Mean-field theory and entanglement in the transverse-field Ising model on a tree of five sites

Each site has a spin ½ with Pauli matrices X, Y, Z, and a string is a product of these. Is the lowest energy of a product of single-site states also a lower bound on the lowest eigenvalue E₀?
  (a) H = −2Z₁Z₂ − 2Z₂Z₃ − 2Z₂Z₄ − 3Z₄Z₅ − 4X₁ − 3X₂ − 4X₃ − 3X₄ − 3X₅
  (b) H = −2Z₁Z₂ − 2Z₂Z₃ − 2Z₂Z₄ − Z₄Z₅ − 5X₁ − 5X₂ − 5X₃ − 4X₄ − 3X₅

Bounds are rounded outwards (lower ones down, upper ones up). Percentages come from the rounded numbers as printed.

(a) Such a product, with Bloch vectors (xᵢ, yᵢ, zᵢ), has the energy E = −2z₁z₂ − 2z₂z₃ − 2z₂z₄ − 3z₄z₅ − 4x₁ − 3x₂ − 4x₃ − 3x₄ − 3x₅. Each vector has length at most 1, so with one Lagrange multiplier for each site,
  L = 5(x₁² + z₁²) + 5(x₂² + z₂²) + 5(x₃² + z₃²) + 5(x₄² + z₄²) + 4(x₅² + z₅²) ≤ 24,
and completing the squares gives
  2E + L + 49/4 = (1/4)(4x₅ − 3)² + (1/4)(−3z₄ + 4z₅)² + (1/5)(5x₁ − 4)² + (1/5)(5x₂ − 3)² + (1/5)(5x₃ − 4)² + (1/5)(5x₄ − 3)² + (1/5)(5z₁ − 2z₂)² + (1/5)(−2z₂ + 5z₃)² + (1/44)(−8z₂ + 11z₄)² + (107/55)z₂².
So every product of single-site states, and every mixture of them, has E ≥ −(24 + 49/4)/2 = −145/8 = −18.125.

Now allow entanglement, and start from the state with X₁ = X₂ = X₃ = X₄ = X₅ = 1. With c = cos θ and s = sin θ, U = exp(iθG/2) has U†PU = cP + i·sPG if P anticommutes with G. Apply U in turn for
  G = Y₄Z₅, c₁ = 15/17, s₁ = 8/17
  G = Y₂Z₄, c₂ = 12/13, s₂ = 5/13
  G = Z₂Y₃, c₃ = 24/25, s₃ = 7/25
  G = Y₁Z₂, c₄ = 24/25, s₄ = 7/25
Only products of the fixed strings have nonzero means in the starting state, so ⟨Z₁Z₂⟩ = s₄ = 7/25, ⟨Z₂Z₃⟩ = s₃ = 7/25, ⟨Z₂Z₄⟩ = s₂ = 5/13, ⟨Z₄Z₅⟩ = s₁ = 8/17, ⟨X₁⟩ = c₄ = 24/25, ⟨X₂⟩ = c₂c₃c₄ = 6912/8125, ⟨X₃⟩ = c₃ = 24/25, ⟨X₄⟩ = c₁c₂ = 180/221, ⟨X₅⟩ = c₁ = 15/17. This gives ⟨H⟩ = −2·(7/25) − 2·(7/25) − 2·(5/13) − 3·(8/17) − 4·(24/25) − 3·(6912/8125) − 4·(24/25) − 3·(180/221) − 3·(15/17) ≤ −18.6236. That is 2.8% deeper than the bound on products. So mean-field theory gives no lower bound, and every ground state is entangled.

On any set of mutually anticommuting strings P, Σ⟨P⟩² ≤ 1, because the operator Σ⟨P⟩P has the mean Σ⟨P⟩² and squares to that same number. These inequalities can be added with weights. The weighted sets
  4 × {Z₁Z₂, X₁}
  4 × {Z₂Z₃, X₃}
  3 × {Z₂Z₄, X₂}
  1 × {Z₂Z₄, X₄}
  2 × {Z₄Z₅, X₄}
  3 × {Z₄Z₅, X₅}
add up to 4⟨Z₁Z₂⟩² + 4⟨Z₂Z₃⟩² + 4⟨Z₂Z₄⟩² + 5⟨Z₄Z₅⟩² + 4⟨X₁⟩² + 3⟨X₂⟩² + 4⟨X₃⟩² + 3⟨X₄⟩² + 3⟨X₅⟩² ≤ 17. By Cauchy–Schwarz, with each squared coupling divided by its coefficient in that sum,
  ⟨H⟩² ≤ 17·(4/4 + 4/4 + 4/4 + 9/5 + 16/4 + 9/3 + 16/4 + 9/3 + 9/3) = 1853/5,
so all states have ⟨H⟩ ≥ −19.2510.

Hence −19.2510 ≤ E₀ ≤ −18.6236, a gap of 3.4% of the trial energy's depth below the spectrum's mean (at 0). Numerically (uncertified) E₀ ≈ −18.6625, so the lower bound has 94% of the slack.

(b) Here E = −2z₁z₂ − 2z₂z₃ − 2z₂z₄ − z₄z₅ − 5x₁ − 5x₂ − 5x₃ − 4x₄ − 3x₅. With
  L = 5(x₁² + z₁²) + 5(x₂² + z₂²) + 5(x₃² + z₃²) + 4(x₄² + z₄²) + 3(x₅² + z₅²) ≤ 22,
we have
  2E + L + 22 = 5(x₁ − 1)² + 5(x₂ − 1)² + 5(x₃ − 1)² + 4(x₄ − 1)² + 3(x₅ − 1)² + (1/3)(−z₄ + 3z₅)² + (1/5)(5z₁ − 2z₂)² + (1/5)(−2z₂ + 5z₃)² + (1/33)(−6z₂ + 11z₄)² + (127/55)z₂².
So every product of single-site states has E ≥ −(22 + 22)/2 = −22.

Now allow entanglement, and start from the state with X₁ = X₂ = X₃ = X₄ = X₅ = 1. Apply U in turn for
  G = Y₂Z₄, c₁ = 40/41, s₁ = 9/41
  G = Y₁Z₂, c₂ = 40/41, s₂ = 9/41
  G = Z₂Y₃, c₃ = 40/41, s₃ = 9/41
Then ⟨Z₁Z₂⟩ = s₂ = 9/41, ⟨Z₂Z₃⟩ = s₃ = 9/41, ⟨Z₂Z₄⟩ = s₁ = 9/41, ⟨Z₄Z₅⟩ = 0, ⟨X₁⟩ = c₂ = 40/41, ⟨X₂⟩ = c₁c₂c₃ = 64000/68921, ⟨X₃⟩ = c₃ = 40/41, ⟨X₄⟩ = c₁ = 40/41, ⟨X₅⟩ = 1. This gives ⟨H⟩ = −2·(9/41) − 2·(9/41) − 2·(9/41) − 5·(40/41) − 5·(64000/68921) − 5·(40/41) − 4·(40/41) − 3 ≤ −22.6186. That is 2.8% deeper than the bound on products, so the ground state is entangled.

The weighted sets
  4 × {Z₁Z₂, X₁}
  1 × {Z₁Z₂, X₂}
  1 × {Z₂Z₃, X₂}
  4 × {Z₂Z₃, X₃}
  2 × {Z₂Z₄, X₂}
  3 × {Z₂Z₄, X₄}
  2 × {Z₄Z₅, X₅}
add up to 5⟨Z₁Z₂⟩² + 5⟨Z₂Z₃⟩² + 5⟨Z₂Z₄⟩² + 2⟨Z₄Z₅⟩² + 4⟨X₁⟩² + 4⟨X₂⟩² + 4⟨X₃⟩² + 3⟨X₄⟩² + 2⟨X₅⟩² ≤ 17. By Cauchy–Schwarz,
  ⟨H⟩² ≤ 17·(4/5 + 4/5 + 4/5 + 1/2 + 25/4 + 25/4 + 25/4 + 16/3 + 9/2) = 32113/60,
so all states have ⟨H⟩ ≥ −23.1348.

Hence −23.1348 ≤ E₀ ≤ −22.6186, a gap of 2.3% of the trial energy's depth below the spectrum's mean (at 0). Numerically E₀ ≈ −22.7026, so the lower bound has 84% of the slack.